Two unequal rooms joined by three doors

The hard box 0 < x < 9, 0 < y < 6 has a thin hard wall at x = 6, open for 0 < y < 1, 2 < y < 3 and 4 < y < 5. Bound the lowest levels of the continuum −∇².

Bounds, including those on the lowest level's shift, are rounded outwards (lower ones down, upper ones up). Gaps, percentages and the shift come from the printed numbers.

Without the wall, the first levels are 13π²/324 = 0.3960 and 25π²/324 = 0.7615. With the doors shut, the first is π²/18 = 0.54831. At energy E, the mode sin qy with q = mπ/6 has κ = √(q² − E), and with unit value at the wall and zero at both ends, its slope drops there by D = κ(coth 6κ + coth 3κ).

Weinstein's method lowers the levels by relaxing ψ = 0 on the wall to the single condition ∫gψ dy = 0. Take g = 5 on (1, 1.25), 4 on (1.25, 1.75), 11 on (1.75, 2), 12 on (3, 3.25), 6 on (3.25, 3.75), 10 on (3.75, 4), 7 on (5, 5.25) and 1 on (5.25, 6), so that G = ∫g sin qy dy = [5 cos(q) − cos(5q/4) + 7 cos(7q/4) − 11 cos(2q) + 12 cos(3q) − 6 cos(13q/4) + 4 cos(15q/4) − 10 cos(4q) + 7 cos(5q) − 6 cos(21q/4) − cos(6q)]/q. At E = 0.536:

m | κ | D | G | G²/D ≤
1 | 0.511707i | −7.141 | 13.429 | −25.25
2 | 0.7487 | 1.515 | 0.147 | 0.02
3 | 1.3897 | 2.780 | −0.248 | 0.03
4 | 1.9623 | 3.925 | 2.439 | 1.52
5 | 2.5135 | 5.027 | −0.011 | 0.01
6 | 3.055 | 6.110 | −9.240 | 13.98
7 | 3.5913 | 7.183 | 0.145 | 0.01
8 | 4.1243 | 8.249 | 4.178 | 2.12
9 | 4.655 | 9.310 | −0.015 | 0.01
10 | 5.185 | 10.37 | 0.840 | 0.07

The later terms add at most 5.36, for a total of at most −2.12. A negative total means that the constraint removes the one level below E, so λ₁ ≥ 0.536. From above, let ψ solve −∇²ψ = Eψ in each room. Across the doors it is piecewise linear, with 0 at the ends and 1 at 0.5, 6 at 2.5 and 4 at 4.5. Its transform is F = [4 sin(q/2) − 2 sin(q) − 12 sin(2q) + 24 sin(5q/2) − 12 sin(3q) − 8 sin(4q) + 16 sin(9q/2) − 8 sin(5q)]/q². At E = 0.542:

m | κ | D | F | F²D ≤
1 | 0.517537i | −14.21 | 4.416 | −277.1
2 | 0.7447 | 1.507 | −0.244 | 0.1
3 | 1.3876 | 2.776 | −0.336 | 0.4
4 | 1.961 | 3.922 | −1.974 | 15.3
5 | 2.5123 | 5.025 | −0.134 | 0.1
6 | 3.0541 | 6.1082 | 4.45813 | 121.5
7 | 3.5905 | 7.181 | −0.116 | 0.1
8 | 4.1236 | 8.247 | −1.481 | 18.1
9 | 4.6545 | 9.309 | −0.217 | 0.5
10 | 5.184 | 10.37 | −0.136 | 0.2

The later terms add at most 95.3, for a total of at most −25.5. This has the sign of ∫|∇ψ|² − Eψ², so λ₁ ≤ 0.542. With several functions of each kind the sums become matrices, whose negative eigenvalues count the levels. The first row below starts afresh, with a constant g on each piece of wall and a single hat function in each door, and later rows subdivide these, most finely near the wall's tips. Levels that the first row already fixes to within 0.05% are left out.

functions g, ψ | λ₁ | λ₂ | λ₃ | λ₅ | λ₁'s gap/shift | time
3, 3 | 0.5348 to 0.5414 | 1.218 to 1.289 | 1.351 to 1.364 | 1.97 to 2.11 | 66% | 90 ms
11, 8 | 0.5370 to 0.5397 | 1.242 to 1.271 | 1.358 to 1.362 | 2.054 to 2.086 | 27% | 0.1 s
22, 19 | 0.53795 to 0.53862 | 1.251 to 1.259 | 1.359 to 1.361 | 2.065 to 2.074 | 6.7% | 0.3 s
49, 46 | 0.538246 to 0.538298 | 1.254 to 1.256 | 1.360 to 1.361 | 2.068 to 2.070 | 0.52% | 0.6 s

The shift of λ₁ from the shut room is 0.01001 to 0.01007, and the table divides by the first. That is 6.6% of what removing the wall would give, with 50% of it open.